A ladder of bounds on the lowest ¹A₁, ³A₁ and ³B₂ levels of BHe₂⁷⁺ (isosceles triangle with apex angle 120°, R = 1.5 bohr)

Two electrons move in the continuum around fixed nuclei: He(1) and He(2) are each a distance R from B, at an angle of 120°, where R = 1.5. In atomic units Ĥ = h₁ + h₂ + 1/r₁₂, with h = −∇²/2 − 2/r_He(1) − 5/r_B − 2/r_He(2). Energies omit the nuclear repulsion, 2·10/1.5 + 4/2.598 ≈ 14.873. The point group is C2v, with He(1) at (0, 1.30, −0.42), B at (0, 0, 0.33) and He(2) at (0, −1.30, −0.42). In each of the sectors ¹A₁ (totally symmetric), ³A₁ and ³B₂ (transforming like y), the levels are E₀ ≤ E₁ ≤ …, with each multiplet counted once. Enclose E₀.

Bounds are rounded outwards (lower ones and ρ down, upper ones up). Percentage gaps come from the printed numbers.

The simplest bound unites the centres. With the hydrogen-like g_A = −∇²/2 − 9/r_A, h = (2/9)g_He(1) + (5/9)g_B + (2/9)g_He(2), so dropping the repulsion and filling each g's shells gives at least −81 for singlets (1s²) and −50.625 for triplets (1s 2s). The states of h below −1.98 are counted by the eigenvalues above 1 of its Birman–Schwinger kernel. Expanding that in 1950 Sturmians, with a bound on the rest, shows that eigenvalue number 29 is at most 0.979, so there are only 28: 12×a₁ + 7×b₂ + 6×b₁ + 3×a₂. Gaussian orbitals |i⟩ approximate those, and 3×b₁ + 7×a₁ + 4×b₂ + a₂ more allow for correlation. Bounds on their residuals prove h ≥ Σ eᵢ|i⟩⟨i| − 1.98(1 − P), where P projects on all 43. These are the main ones used below, with their radius about the centre of charge, their mean inverse distance from each kind of centre (which shows where they sit) and their e:

orbital | √⟨r²⟩ | ⟨1/r_He(1)⟩ | ⟨1/r_B⟩ | e
1a₁ | 0.476 | 0.67 | 5.00 | −15.179
2a₁ | 1.17 | 1.06 | 1.09 | −6.567
1b₂ | 1.21 | 1.08 | 1.01 | −6.524
3a₁ | 1.2 | 0.63 | 1.29 | −5.357
2b₂ | 1.4 | 0.97 | 1.07 | −4.697
4a₁ | 1.4 | 0.96 | 1.05 | −4.600
5a₁ | 1.7 | 0.65 | 0.77 | −3.718
3b₂ | 1.9 | 0.62 | 0.69 | −3.430
4b₂ | 2.2 | 0.64 | 0.50 | −2.792

¹A₁ has 19·20/2 (a₁⊗a₁) + 11·12/2 (b₂⊗b₂) + 9·10/2 (b₁⊗b₁) + 4·5/2 (a₂⊗a₂) = 311 configurations. ³A₁ has 19·18/2 (a₁⊗a₁) + 11·10/2 (b₂⊗b₂) + 9·8/2 (b₁⊗b₁) + 4·3/2 (a₂⊗a₂) = 268 configurations. ³B₂ has 19·11 (a₁⊗b₂) + 9·4 (b₁⊗a₂) = 245 configurations. Without repulsion a configuration has its bare energy, the sum of its e. A state with an electron outside P is only known to lie above −15.179 − 1.98 = −17.159, a ceiling on every bound from these orbitals. Bazley's projection restores part of the repulsion: by Cauchy–Schwarz, 1/r₁₂ is at least the operator that is (Q r₁₂ Q)⁻¹ on a set Q of configurations and 0 elsewhere, so that replacement lowers every level.

Alone in Q, a configuration is lifted by 1/⟨r₁₂⟩, which is less than its true ⟨1/r₁₂⟩, while the others stay at their bare energies. The lowest few are:

sector | configuration | bare | ⟨r₁₂⟩ | bare + 1/⟨r₁₂⟩ | ⟨1/r₁₂⟩
¹A₁ | (1a₁)² | −15.179 − 15.179 = −30.358 | 0.4377 | −28.07 | 3.13
¹A₁ | 1a₁ 2a₁ | −15.179 − 6.567 = −21.746 | 1.245 | −20.94 | 1.06
¹A₁ | 1a₁ 3a₁ | −15.179 − 5.357 = −20.536 | 1.036 | −19.57 | 1.31
¹A₁ | 1a₁ 4a₁ | −15.179 − 4.600 = −19.779 | 1.409 | −19.07 | 0.988
³A₁ | 1a₁ 2a₁ | −15.179 − 6.567 = −21.746 | 1.269 | −20.96 | 0.919
³A₁ | 1a₁ 3a₁ | −15.179 − 5.357 = −20.536 | 1.084 | −19.61 | 1.12
³A₁ | 1a₁ 4a₁ | −15.179 − 4.600 = −19.779 | 1.421 | −19.08 | 0.845
³A₁ | 1a₁ 5a₁ | −15.179 − 3.718 = −18.897 | 1.723 | −18.32 | 0.721
³B₂ | 1a₁ 1b₂ | −15.179 − 6.524 = −21.703 | 1.248 | −20.90 | 0.950
³B₂ | 1a₁ 2b₂ | −15.179 − 4.697 = −19.876 | 1.342 | −19.13 | 0.967
³B₂ | 1a₁ 3b₂ | −15.179 − 3.430 = −18.609 | 1.804 | −18.05 | 0.672
³B₂ | 1a₁ 4b₂ | −15.179 − 2.792 = −17.971 | 2.273 | −17.53 | 0.495

With Q made of all configurations of the lowest orbitals (28 s in all), each sector's first two levels are bounded as follows:

orbitals | size of Q in ¹A₁ | E₀ ≥ | E₁ ≥ | size of Q in ³A₁ | E₀ ≥ | E₁ ≥ | size of Q in ³B₂ | E₀ ≥ | E₁ ≥
1 | 1 | −28.074 | −21.746 | 0 | −21.746 | −20.536 | 0 | −21.703 | −19.876
2 | 3 | −28.042 | −20.927 | 1 | −20.958 | −20.536 | 0 | −21.703 | −19.876
3 | 4 | −28.041 | −20.922 | 1 | −20.958 | −20.536 | 2 | −20.900 | −19.876
4 | 5 | −28.038 | −20.921 | 1 | −20.958 | −20.536 | 2 | −20.900 | −19.876
6 | 10 | −28.021 | −20.916 | 4 | −20.951 | −19.779 | 6 | −20.863 | −19.052
9 | 20 | −27.976 | −20.873 | 11 | −20.921 | −19.584 | 11 | −20.862 | −19.048
13 | 34 | −27.968 | −20.864 | 21 | −20.914 | −19.580 | 21 | −20.847 | −19.046
28 | 133 | −27.947 | −20.854 | 105 | −20.907 | −19.548 | 102 | −20.841 | −19.015
35 | 209 | −27.894 | −20.832 | 174 | −20.893 | −19.518 | 171 | −20.830 | −18.974
43 | 311 | −27.632 | −20.800 | 268 | −20.879 | −19.482 | 245 | −20.817 | −18.942

For a normalized ψ of K symmetrized correlated Gaussians, λ = ⟨Ĥ⟩ is an upper bound and r = (Ĥ − λ)ψ is the residual. If λ < ρ ≤ E₁, then (Ĥ − E₀)(Ĥ − ρ) ≥ 0, which gives Temple's E₀ ≥ λ − ‖r‖²/(ρ − λ). Even with half its kinetic energy, h is certified to stay above −32. So with T the electrons' kinetic energy and any s > 0, Ĥ + c ≥ (T + s)/2 for c = 64 + s/2. Dividing the product by Ĥ + c discounts the residual's short wavelengths, and gives the weighted bound E₀ ≥ λ − μ(ρ + c)/(ρ − λ) for a certified μ ≥ 2⟨r|(T + s)⁻¹|r⟩. Both norms are rounded up far enough to cover the rounding of λ.

¹A₁ has ρ = −20.8, s = 20 and c = 74:

K | λ | ‖r‖² | μ | Temple's bound | weighted bound | seconds
2 | −26.845 | 299 | 1.10 | −76.4 | −36.526 | 0.1
4 | −27.239 | 207 | 0.294 | −59.4 | −29.669 | 0.3
8 | −27.359 | 97.9 | 0.0337 | −42.3 | −27.633 | 0.5
16 | −27.3723 | 32.5 | 0.00319 | −32.32 | −27.3982 | 1.3
32 | −27.37365 | 13.1 | 0.000277 | −29.37 | −27.37590 | 2.5
64 | −27.373761 | 5.35 | 1.88×10⁻⁵ | −28.188 | −27.373914 | 7.1
128 | −27.3737681 | 2.85 | 1.75×10⁻⁶ | −27.808 | −27.3737823 | 22

In the last row ρ − λ = 6.5737681, so the weighted bound subtracts 1.75×10⁻⁶·53.2/6.5737681 ≤ 0.0000142.

³A₁ has ρ = −19.482, s = 20 and c = 74:

K | λ | ‖r‖² | μ | Temple's bound | weighted bound | seconds
4 | −20.676 | 134 | 0.263 | −133.0 | −32.685 | 0.2
8 | −20.795 | 87.6 | 0.0868 | −87.6 | −24.400 | 0.5
16 | −20.847 | 40.4 | 0.0221 | −50.5 | −21.730 | 1.1
32 | −20.861 | 22.0 | 0.00357 | −36.9 | −21.003 | 2.6
64 | −20.8627 | 7.95 | 0.000324 | −26.63 | −20.8755 | 6.9
128 | −20.86286 | 3.68 | 3.73×10⁻⁵ | −23.53 | −20.86434 | 20
256 | −20.862875 | 2.31 | 8.30×10⁻⁶ | −22.54 | −20.863203 | 74

In the last row ρ − λ = 1.380875, so the weighted bound subtracts 8.30×10⁻⁶·54.518/1.380875 ≤ 0.000328.

³B₂ has ρ = −18.942, s = 20 and c = 74:

K | λ | ‖r‖² | μ | Temple's bound | weighted bound | seconds
4 | −20.571 | 131 | 0.289 | −101.0 | −30.339 | 0.2
8 | −20.737 | 88.4 | 0.105 | −70.0 | −23.958 | 0.5
16 | −20.791 | 40.0 | 0.0172 | −42.5 | −21.304 | 1.1
32 | −20.7988 | 20.4 | 0.00204 | −31.8 | −20.8593 | 2.8
64 | −20.79972 | 5.92 | 0.000159 | −23.99 | −20.80444 | 7.4
128 | −20.799787 | 2.82 | 2.40×10⁻⁵ | −22.32 | −20.800499 | 22
256 | −20.799794 | 2.24 | 5.85×10⁻⁶ | −22.01 | −20.799968 | 73

In the last row ρ − λ = 1.857794, so the weighted bound subtracts 5.85×10⁻⁶·55.058/1.857794 ≤ 0.000174.

Here are the lower bounds together. In brackets is each one's gap to the best upper bound, relative to the ionization energy (the ion's ground energy, from a separate trial function, less this level's upper bound: −15.170 + 27.373 = 12.203 for ¹A₁, −15.170 + 20.862 = 5.692 for ³A₁, −15.170 + 20.799 = 5.629 for ³B₂).

method | ¹A₁ | ³A₁ | ³B₂
united centres | −81 (439%) | −50.625 (523%) | −50.625 (530%)
bare | −30.358 (24%) | −21.746 (16%) | −21.703 (16%)
Bazley, one configuration | −28.074 (5.7%) | −20.958 (1.7%) | −20.902 (1.8%)
Bazley, 43 orbitals | −27.632 (2.1%) | −20.879 (0.28%) | −20.817 (0.31%)
Temple | −27.808 (3.6%) | −22.54 (29%) | −22.01 (21%)
weighted | −27.3737823 (0.00012%) | −20.863203 (0.0058%) | −20.799968 (0.0031%)
E₀ ∈ | [−27.3737823, −27.3737681] | [−20.863203, −20.862875] | [−20.799968, −20.799794]

³A₁ − ¹A₁ is in [6.5105651, 6.5109073], and the first row whose bound on ³A₁ proves that order is "bare". ³B₂ − ¹A₁ is in [6.5738001, 6.5739883], and the first row whose bound on ³B₂ proves that order is "bare". Adding at least 14.872 for the centres puts ¹A₁ above −12.502, at least 9.470 above separated ground-state B³⁺ + He²⁺ + He²⁺ (at most −(5 − 5/16)² ≤ −21.972, by a screened 1s² trial function). Adding at least 14.872 for the centres puts ³A₁ above −5.992, at least 8.508 above separated ground-state B⁴⁺ + He⁺ + He²⁺ (−25/2 − 2 = −14.5). The lowest triplet is ³A₁, as the same methods give ³B₂ ≥ −20.799968, ³B₁ ≥ −19.659 and ³A₂ ≥ −18.207. The last trial functions have these means, which are not bounds (Σ runs over the electrons, and equivalent centres are averaged):

state | kinetic energy | r₁₂ | 1/r₁₂ | Σ1/r_He(1) | Σ1/r_B
¹A₁ | 21.998 | 0.483 | 2.811 | 1.338 | 9.366
³A₁ | 15.217 | 1.38 | 0.830 | 1.796 | 5.945
³B₂ | 15.010 | 1.37 | 0.841 | 1.836 | 5.861